Gap of an XYZ ferromagnet at its factorizing field on the honeycomb bilayer

Spins ½ sit on the honeycomb bilayer (each site has 3 in-plane bonds and 1 interlayer bond). H sums a term h over the bonds: P + (2/3)Q on in-plane bonds and 2P + 2Q on interlayer bonds, where P projects on |↑↑⟩ − 2|↓↓⟩ and Q on the singlet. Bound the least nonzero level Δ in the limit of large tori.

All bounds are rounded outwards (lower ones down, upper ones up). The percentage width comes from the printed bounds.

In Pauli matrices, h = 5/12 − (11/30)XX′ + (1/30)YY′ + (1/12)ZZ′ − (3/20)(Z + Z′) on in-plane bonds and h = 1 − (9/10)XX′ − (1/10)YY′ − (3/10)(Z + Z′) on interlayer bonds. The two uniform products of |↑⟩ ± (√2/2)|↓⟩ have zero energy, and overlap by 1/3 per site.

Upper bounds. Call one ground state's spin 0 and the orthogonal spin 1. Then h on in-plane bonds gives 01 the energy 11/15 and 11 the energy 1/5, with amplitude 1/15 for 01 ↔ 10 and −√2/5 for 01 ↔ 11; h on interlayer bonds gives 01 the energy 9/5 and 11 the energy 2/5, with amplitude −1/5 for 01 ↔ 10 and −2√2/5 for 01 ↔ 11. Waves of a few flips become orthogonal to both ground states on large tori. One flip spread evenly over all sites costs 3 × 4/5 + 1 × 8/5 = 4. The normalized uniform waves of one flip, two on in-plane bonds and two on interlayer bonds have the matrix [[4,−2√3/5,−4/5], [−2√3/5,101/15,0], [−4/5,0,24/5]], whose lowest level gives Δ ≤ 3.40. The best one-flip Bloch wave found gives Δ ≤ 3.61. Bloch waves of all configurations within 1, 2 moves of one flip (12, 54 per cell, 0.03 s) give 3.21, 3.18, and 77.5% of the best one's weight is on single flips. Allowing up to 4 moves gains nothing in the first 3 digits.

Lower bounds come from H² ≥ γH. In H², products of disjoint bonds are ≥ 0, and adjacent ones obey {h,h′} ≥ −c(h + h′), with c set by the worse parity sector of three spins:
in-plane then in-plane, on ↓↑↑, ↑↓↑, ↑↑↓, ↓↓↓: h + h′ = [[8,−5,0,−6], [−5,10,−5,0], [0,−5,8,−6], [−6,0,−6,24]]/15, {h,h′} = [[30,−40,61,−102], [−40,50,−40,60], [61,−40,30,−102], [−102,60,−102,288]]/225, c = 31/120
in-plane then interlayer, on ↑↑↑, ↓↓↑, ↓↑↓, ↑↓↓: h + h′ = [[9,−6,0,−12], [−6,27,−15,0], [0,−15,20,−5], [−12,0,−5,29]]/15, {h,h′} = [[12,−42,50,−32], [−42,120,−85,49], [50,−85,50,−65], [−32,49,−65,80]]/75, c = 0.4108 ≤ 0.411
Also (2/3)h ≤ h² ≤ h on in-plane bonds and h² = 2h on interlayer bonds. So the weakest bonds, the in-plane ones, are left with γ = 2/3 − 4 × 31/120 − 2 × 0.411 ≈ −1.2, which proves nothing.

Knabe's argument squares the star of bonds at each site, which counts each adjacent pair once and each h² twice. The star of 4 has gap ≥ 0.666. Then the weakest bonds, the interlayer ones, are left with γ = 0.666 + 0.666 − 2 ≈ −0.67, which proves nothing.
The squares of bonds have gap (65 − 3√97)/30 ≥ 1.181. Square each instead, correct the count of h², and pay c for the adjacent pairs left over. Then the weakest bonds, the interlayer ones, are left with γ = 3 × 1.181 − 4 ≈ −0.46, which proves nothing.

A semidefinite program instead splits H² − γH, sharing out its nearby products and each P and Q among clusters so that every cluster's operator is ≥ 0:
clusters added | shapes so far | unknown weights | Δ ≥ | seconds
three connected sites | 2 | 6 | fails (≈ −0.88) | 0.01
a site with its neighbours and all their mutual bonds | 3 | 12 | 0.464 | 0.03
loops of 4 and 6 sites | 5 | 24 | 1.35 | 0.06
all connected sets of 4 | 11 | 60 | 1.35 | 0.1
all connected sets of 5 | 25 | 236 | 1.41 | 0.5
two loops with a common bond, up to 7 sites | 26 | 250 | 1.49 | 0.5
Without the products of disjoint bonds, the last row would give 0.464.

So 1.49 ≤ Δ ≤ 3.18, a width of 53% of the upper bound.